Is there a gap in a qubit chain with the move 011 ↔ 110?

Each site of an infinite chain has the states |0⟩, |1⟩, and H = Σhᵢ, where hᵢ acts on 3 consecutive sites as 2P₁ + (1/2)P₂, with orthogonal projectors on
P₁: 3|011⟩ − |110⟩
P₂: the span of |010⟩, |101⟩, |111⟩
Bound Δ, the infimum of the positive spectrum over all finite defects and domain walls between zero-energy states.

All bounds are rounded outwards (lower ones down, upper ones up). The percentage width comes from the printed bounds, as does the percentage after “at least”, which is rounded down.

The moves conserve the count N(1). Up to period 3, the repeating pattern on which no term acts is 0.

Upper bounds. H maps a finite defect in such patterns only to other shapes and positions of it, and any positive level among these is at least Δ (z is the Bloch phase per step, tried at ±1). A search of hundreds of defects for low levels gave these examples:
- …000 11 000… only hops, in steps of 1. On it 5H = 10 − 3z − 3z⁻¹. At z = 1 this is 4/5.
- …000 1 000… cannot move. On it H = 1/2.

On 4 sites, h₁+h₂ splits the strings on which it acts into connected classes:
0010 (and 1 more with this spectrum): 1/2
0011 0110 1100: [[9,−3,0], [−3,10,−3], [0,−3,1]]/5, eigenvalues 0, 7/5, 13/5
0101 (and 2 more with this spectrum): 1
0111 1101 (and 1 more with this spectrum): [[23,−6], [−6,7]]/10, eigenvalues 1/2, 5/2

On 5 sites, h₁+h₂+h₃ has these classes:
00010 (and 4 more with this spectrum): 1/2
00011 00110 01100 11000: [[9,−3,0,0], [−3,10,−3,0], [0,−3,10,−3], [0,0,−3,1]]/5, characteristic polynomial x(x − 2)(25x² − 100x + 82), eigenvalues 0, (10 − 3√2)/5, 2, (10 + 3√2)/5
00101 (and 1 more with this spectrum): 1
00111 01101 11001: [[23,−6,0], [−6,25,−6], [0,−6,2]]/10, characteristic polynomial 100x³ − 500x² + 599x − 25, eigenvalues 0.0433, 1.87, 3.08
01010 (and 2 more with this spectrum): 3/2
01011 01110 11010 (and 1 more with this spectrum): [[28,−6,0], [−6,25,−6], [0,−6,12]]/10, characteristic polynomial 50x³ − 325x² + 632x − 348, eigenvalues 0.937, 2.23, 3.34
10011 10110 11100: [[18,−6,0], [−6,25,−6], [0,−6,7]]/10, characteristic polynomial 100x³ − 500x² + 679x − 225, eigenvalues 0.492, 1.54, 2.97
10111 11101: [[14,−3], [−3,6]]/5, eigenvalues 1, 3

A short certificate, checked exactly, is M = 0.28{h₁,h₂} + 0.2{h₂,h₃} + 0.52{h₃,h₄} + {h₁,h₃} + {h₁,h₄} + ΣᵢΣ_P aᵢ(P) g(P) Pᵢ ≥ 0, where h = Σg(P) P:
projector | g | a₁, a₂, a₃, a₄ | g − Σa
P₁ | 2 | 0.2, 0.2, 0.8, 0.37 | 0.43
P₂ | 1/2 | 0.03, 0.01, 0.01, 0.02 | 0.43
The anticommutators have total weight 1 at each distance up to 3, as in H², and farther terms commute and have products ≥ 0. So the translates of M add up to at most H² − 0.43H, and Δ ≥ 0.43.

Lower bounds. Let εₘ be the least nonzero level of m consecutive terms with open ends. Terms more than 2 apart commute, so their products are ≥ 0, and ‖h‖ ≤ 2. Squaring the block and adding its translates, as Knabe did, then gives Δ ≥ (mεₘ − 2² × 2)/(m − 2), which no length below makes positive. More flexibly, a semidefinite program makes Σᵢⱼhᵢhⱼ/(m − |i − j|) − γΣhᵢ/m + Y⊗1 − 1⊗Y ≥ 0 on the block, where Y acts on the excited states of m − 1 terms, within each class of strings that they connect. Over all translates Y cancels and only distant products are missing, so H² ≥ γH and Δ ≥ γ.
m | largest matrix | εₘ ≥ | in the class of | unknowns in Y | γ | seconds
3 | 4 | 0.0432 | 00111 | 14 | 0.499999 | 0.04
4 | 6 | 0.00451 | 000111 | – | not run | 0.01
5 | 10 | 0.000495 | 0000111 | – | not run | 0.03
6 | 15 | 0.00005 | 00000111 | – | not run | 0.04
7 | 21 | 0.000006 | 000000111 | – | not run | 0.1
8 | 35 | 0.0000006 | 0000000111 | – | not run | 0.2
9 | 56 | 0.00000007 | 00000000111 | – | not run | 0.3

What mattered at m = 3. Each version of that inequality is limited by a worst block state (uncertified), whose products at distance 0, 1, … add up to about the best γ, in units of its energy. With Y = 0 it has 38, 2, 60% of its energy on successive terms, whereas Y forces equal shares.
version | % of its energy in the leading parts of h | products by distance | γ
Y = 0 | P₂: 60, P₁: 40 | 1.106, −0.131, −2.649 | none
full | P₂: 100 | 0.500, ≈0, ≈0 | 0.499999

So 0.499999 ≤ Δ ≤ 1/2, a width of under 0.001% of the upper bound. The level ε₉ ≤ 0.00000008, with ≈0, ≈0, ≈0, ≈0, <1, 3, 23, 1, 73% of its energy on successive terms, lies at least 99% below Δ: the ends put it inside the bulk gap.